Exactly solvable pieces for the spin-1 Heisenberg model on a four-coordinated hexagonal net, J = (1, 1/4, 2/3)

Spins 1 sit on an infinite four-coordinated hexagonal net. Its 3D cell has six sites (A1 to A6), and A1(1,1,0) is A1 shifted by (1,1,0) cells. Each cell's twelve bonds form three symmetry classes:
class 1, J₁ = 1: A1–A6, A2–A3, A4–A5 (making dimers)
class 2, J₂ = 1/4: A1–A1(1,1,0), A2–A2(1,1,0), A3–A3(0,1,0), A4–A4(0,1,0), A5–A5(1,0,0), A6–A6(1,0,0) (making chains)
class 3, J₃ = 2/3: A1–A2, A3–A4, A5–A6(0,0,1) (making dimers)
H = Σ J Sᵢ·Sⱼ counts each bond once, with ħ = 1. Bound the ground-state energy per site, e.

Decimal bounds are rounded outwards (lower ones down, upper ones up). Gaps and percentages come from the printed numbers.

Let cₖ be the mean of ⟨S·S⟩ over class k. The classes have 1/2, 1 and 1/2 bonds per site, so e = (1/2)c₁ + (1/4)c₂ + (1/3)c₃. An operator inequality on a small piece, averaged over its symmetry copies, constrains c₁, c₂ and c₃ in any state. Minimizing e under such constraints gives a lower bound. A piece's sites are numbered as listed, and a sum of spins shares its letter with its quantum number.

Single bonds allow −2 ≤ c₁, c₂, c₃ ≤ 1, so e ≥ −13/6, with the optimum c = (−2, −2, −2).

Stars.
(a) On the two-arm star {A1, A2, A6}, K = S₂+S₃ and T = S₁+K give S₁·K = (1/2)T(T+1) − (1/2)K(K+1) − 1, with minimum −3 at (K, T) = (2, 1) (next −2 at (1, 0), then −1 at (1, 1) and (2, 2)). Its bonds 1–3 (class 1) and 1–2 (class 3) give c₁ + c₃ ≥ −3, which the last optimum's −4 violates.
(b) The two-arm star {A1, A6, A1(1,1,0)} has the levels of (a). Its bonds 1–2 (class 1) and 1–3 (class 2) give c₁ + c₂ ≥ −3, which the last optimum's −4 violates.
(c) On the three-arm star {A1, A6, A1(1,1,0), A1(−1,−1,0)}, K = S₂+S₃+S₄ and T = S₁+K give S₁·K = (1/2)T(T+1) − (1/2)K(K+1) − 1, with minimum −4 at (K, T) = (3, 2) (next −3 at (2, 1), then −2 at (1, 0)). Its bonds 1–2 (class 1) and 1–3, 1–4 (class 2) give c₁ + 2c₂ ≥ −4, which the last optimum's −6 violates.
By (a), (b) and (c), e = (1/3)(c₁ + c₃) + (1/12)(c₁ + c₂) + (1/12)(c₁ + 2c₂) ≥ −1 − 1/4 − 1/3 = −19/12, now at c = (−2, −1, −1).

Complete multipartite pieces.
(d) On the square {A1, A2(1,1,0), A2, A1(1,1,0)} (opposite corners first), K = S₁+S₂, L = S₃+S₄ and T = K+L give K·L = (1/2)T(T+1) − (1/2)L(L+1) − (1/2)K(K+1), with minimum −6 at (K, L, T) = (2, 2, 0) (next −5 at (2, 2, 1)). Its bonds 1–4, 2–3 (class 2) and 1–3, 2–4 (class 3) give 2c₂ + 2c₃ ≥ −6, which the last optimum's −4 satisfies.
They gain nothing, as c = (−2, −1, −1) still satisfies the one inequality kept for these pieces.

Trial states give upper bounds.
Point the spins in a plane, with A1 at 0°, A2 at 180°, A3 at 0°, A4 at 180°, A5 at 0°, A6 at 180°, and turn them by 120°, 120° and 0° per cell along the three axes. Then c₁ = cos 180°, c₂ = cos 120° and c₃ = cos 180°, so e ≤ −23/24 < −0.9583.
Put A2, A4 and A6 down and A1, A3 and A5 up, reversing with each step along the second axis. Then 3 of 3, 4 of 6 and 3 of 3 bonds are antiparallel, so c = (−1, −1/3, −1) and e ≤ −11/12 < −0.9166.
On each antiparallel bond of class 1 or 3, with i up and j down, now apply exp(−2iθ SˣᵢSʸⱼ), and write s = sin θ, u = cos θ. These gates commute, and a partner of spin S shortens a site's mean spin by u^(2S). Summing 2S over a site's partners gives m = 4. With g = uᵐ⁻¹, a gated bond's ⟨S·S⟩ is multiplied by gᵢgⱼ + s(gᵢ + gⱼ), and any other's by u^(2S) for each partner that its ends don't share:
  c₁ = −u⁶ − 2su³
  c₂ = −(1/3)u⁸
  c₃ = −u⁶ − 2su³
At s = 0.25, c ≈ (−1.2778, −0.2575, −1.2778) and e ≤ −1.1292.
Or isolate the bonds {A1, A6}, {A2, A3} and {A4, A5}, repeated in every cell. Rotation-averaged ground states make all other bonds vanish. So e ≤ (−3 × 2)/6 = −1.

Each row keeps the pieces above it, except in the last column. Gaps run from the exact fractions above to the −1.1292 of the gated state, relative to its magnitude.
pieces added | inequalities kept for these pieces (the strongest for each left side) | e ≥ | gap | e ≥ from these and single bonds
single bonds | 6 | −2.1667 | 92% | −2.1667
stars | 8 | −1.5834 | 40% | −1.5834
complete multipartite pieces | 1 | −1.5834 | 40% | −1.9167
The last column also rests on:
  for complete multipartite pieces, e = (1/2)c₁ + (1/12)c₃ + (1/8)(2c₂ + 2c₃) ≥ −1 − 1/6 − 3/4 = −23/12
Of the inequalities kept in all rows together, five aren't printed above, as no bound in the table needs them.

So −1.5834 ≤ e ≤ −1.1292. The gated state leaves slack 0.4444 in (a), 1.4647 in (b) and 2.2072 in (c). Multiplied by 1/3, 1/12 and 1/12, that is 33%, 27% and 40% of the gap of 0.4542. With e ≤ −1.1292, the inequalities above force c₁ ≤ −0.425; −1.727 ≤ c₂ ≤ 0.817; c₃ ≤ 0.363.

Varying J₃ alone also uses:
  c₁ + c₂ + c₃ ≥ −4, from equal weights on the three-arm star {A1, A2, A6, A1(1,1,0)}
The bound is then a broken line:
J₃ | optimal c | e ≥
0 to 1 | (−2, −1, −1) | −5/4 − (1/2)J₃
1 to 2 | (−1, −1, −2) | −3/4 − J₃